Ising triangular-lattice fragment of six spins with a uniform cavity mode

With Pauli matrices X, Y, Z, and no cut-off on the quanta, whose energy is the unit,
H = h + a†a + gV(a + a†), g = 0.2,
h = X₁ + X₂ + X₃ + X₄ + X₅ + X₆ − 0.5(Z₁Z₂ + Z₁Z₃ + Z₂Z₃ + Z₃Z₄ + Z₄Z₅ + Z₄Z₆ + Z₅Z₆),
V = X₁ + X₂ + X₃ + X₄ + X₅ + X₆.
Enclose the lowest energy E.

Bounds are rounded outwards (lower ones down, upper ones up). Gaps come from the printed numbers.

h has the lowest level −6.539. With |A|² = A†A, dropping |a + gV|² leaves h − 0.04V² ≥ −7.832, where
V² = 6 + 2(X₁X₂ + X₁X₃ + X₁X₄ + X₁X₅ + X₁X₆ + X₂X₃ + X₂X₄ + X₂X₅ + X₂X₆ + X₃X₄ + X₃X₅ + X₃X₆ + X₄X₅ + X₄X₆ + X₅X₆).
The bound ignores the commutators
C = [h, V] = −i(Y₁Z₂ + Z₁Y₂ + Y₁Z₃ + Z₁Y₃ + Y₂Z₃ + Z₂Y₃ + Y₃Z₄ + Z₃Y₄ + Y₄Z₅ + Z₄Y₅ + Y₄Z₆ + Z₄Y₆ + Y₅Z₆ + Z₅Y₆),
D = [V, C] = −4(Y₁Y₂ − Z₁Z₂ + Y₁Y₃ − Z₁Z₃ + Y₂Y₃ − Z₂Z₃ + Y₃Y₄ − Z₃Z₄ + Y₄Y₅ − Z₄Z₅ + Y₄Y₆ − Z₄Z₆ + Y₅Y₆ − Z₅Z₆),
C†C = 14 + 2(X₁X₂ + Y₁Y₂ + Z₁Z₂ + X₁X₃ + Y₁Y₃ + Z₁Z₃ + Y₁Y₄ + Z₁Z₄ + X₂X₃ + Y₂Y₃ + Z₂Z₃ + Y₂Y₄ + Z₂Z₄ + X₃X₄ + Y₃Y₅ + Z₃Z₅ + Y₃Y₆ + Z₃Z₆ + X₄X₅ + Y₄Y₅ + Z₄Z₅ + X₄X₆ + Y₄Y₆ + Z₄Z₆ + X₅X₆ + Y₅Y₆ + Z₅Z₆) + 2(Y₁Z₂Y₃Z₄ + Y₁Z₂Z₃Y₄ + Z₁Y₂Y₃Z₄ + Z₁Y₂Z₃Y₄ + Y₁Z₂Y₄Z₅ + Y₁Z₂Z₄Y₅ + Z₁Y₂Y₄Z₅ + Z₁Y₂Z₄Y₅ + Y₁Z₂Y₄Z₆ + Y₁Z₂Z₄Y₆ + Z₁Y₂Y₄Z₆ + Z₁Y₂Z₄Y₆ + Y₁Z₂Y₅Z₆ + Y₁Z₂Z₅Y₆ + Z₁Y₂Y₅Z₆ + Z₁Y₂Z₅Y₆ + Y₁Z₃Y₄Z₅ + Y₁Z₃Z₄Y₅ + Z₁Y₃Y₄Z₅ + Z₁Y₃Z₄Y₅ + Y₁Z₃Y₄Z₆ + Y₁Z₃Z₄Y₆ + Z₁Y₃Y₄Z₆ + Z₁Y₃Z₄Y₆ + Y₁Z₃Y₅Z₆ + Y₁Z₃Z₅Y₆ + Z₁Y₃Y₅Z₆ + Z₁Y₃Z₅Y₆ + Y₂Z₃Y₄Z₅ + Y₂Z₃Z₄Y₅ + Z₂Y₃Y₄Z₅ + Z₂Y₃Z₄Y₅ + Y₂Z₃Y₄Z₆ + Y₂Z₃Z₄Y₆ + Z₂Y₃Y₄Z₆ + Z₂Y₃Z₄Y₆ + Y₂Z₃Y₅Z₆ + Y₂Z₃Z₅Y₆ + Z₂Y₃Y₅Z₆ + Z₂Y₃Z₅Y₆ + Y₃Z₄Y₅Z₆ + Y₃Z₄Z₅Y₆ + Z₃Y₄Y₅Z₆ + Z₃Y₄Z₅Y₆).

Eigenstates have ⟨[H, Va]⟩ = ⟨(C − V)a − gV²⟩ = 0. Adding cg times this and its adjoint turns the square into |a + g(1 − c)V − gcC|², and leaves h − g²[(1 + c²)V² − c(1 − c)D + c²C†C]. Its lowest level, a lower bound on E for any c, is at least −7.821 at c = 0.03, −7.816 at 0.05, −7.815 at 0.1, −7.828 at 0.15 and −7.857 at 0.2 (near the best of eleven values tried, 10 ms in all). For c = 0.1 the operator is
h − 0.0404V² + 0.0036D − 0.0004C†C.

The adiabatic bound works with the coordinate q = (a + a†)/2 instead. The zero-point energy of an oscillator of frequency κ gives a†a ≥ (1 − κ²)q² − (1 − κ)/2, and what is left can be minimized at each q. The lowest level of h + 0.4qV is concave in q, so it lies above its chords, and its slope is at most 2.4 in size. At q = −1.4, −1.2, …, 1.4 it is at least −4.057, −4.304, −4.602, −4.941, −5.312, −5.705, −6.116, −6.54, −6.973, −7.413, −7.859, −8.31, −8.764, −9.222, −9.682. With κ = 0.2 the worst piece is −6.474 − 2.29q + 0.96q² − 0.4, at q ≈ 1.193, so E ≥ −8.240. A finer and wider grid gives −8.240 at κ = 0.2, and a coherent state at q = 1.15 gives E ≤ −7.784.

Ritz gives −7.244 with 1 quantum, −7.556 with 2, −7.760 with 4 and −7.791595 with 8. From below, E ≥ x if every 64×64 pivot Fₙ = h + n − x − (n + 1)g²VFₙ₊₁⁻¹V is positive, where a completed square shows Fₙ ≥ n/2 for large n. With that and Ritz at 21 quanta, E is in [−7.7916730, −7.7916729] (70 ms). Relative to the shift from h's level (≈ 1.25) the gaps are 3.2% (square), 1.9% (commutator) and 36% (adiabatic).

uncertified means | h | V² | D | C†C
lowest level at c = 0 | −6.50 | 33.28 | 12.05 | 27.81
at c = 0.1 | −6.49 | 33.56 | 11.42 | 27.89
Ritz state, with ⟨a†a⟩ ≈ 1.3 | −6.47 | 33.73 | 10.92 | 28.10

As g varies, with the lower bounds on the left:
g | square | commutator (c) | adiabatic (κ) | E | coherent state
0.05 | −6.618 | −6.616 (0.1) | −6.831 (0.75) | [−6.613, −6.612] | −6.611
0.1 | −6.854 | −6.847 (0.1) | −7.186 (0.5) | [−6.839, −6.838] | −6.833
0.15 | −7.256 | −7.243 (0.1) | −7.641 (0.3) | [−7.227, −7.226] | −7.220
0.2 | −7.832 | −7.815 (0.1) | −8.240 (0.2) | [−7.792, −7.791] | −7.784
0.3 | −9.531 | −9.507 (0.05) | −9.957 (0.1) | [−9.481, −9.480] | −9.473
0.4 | −11.972 | −11.950 (0.05) | −12.412 (0.05) | [−11.926, −11.925] | −11.921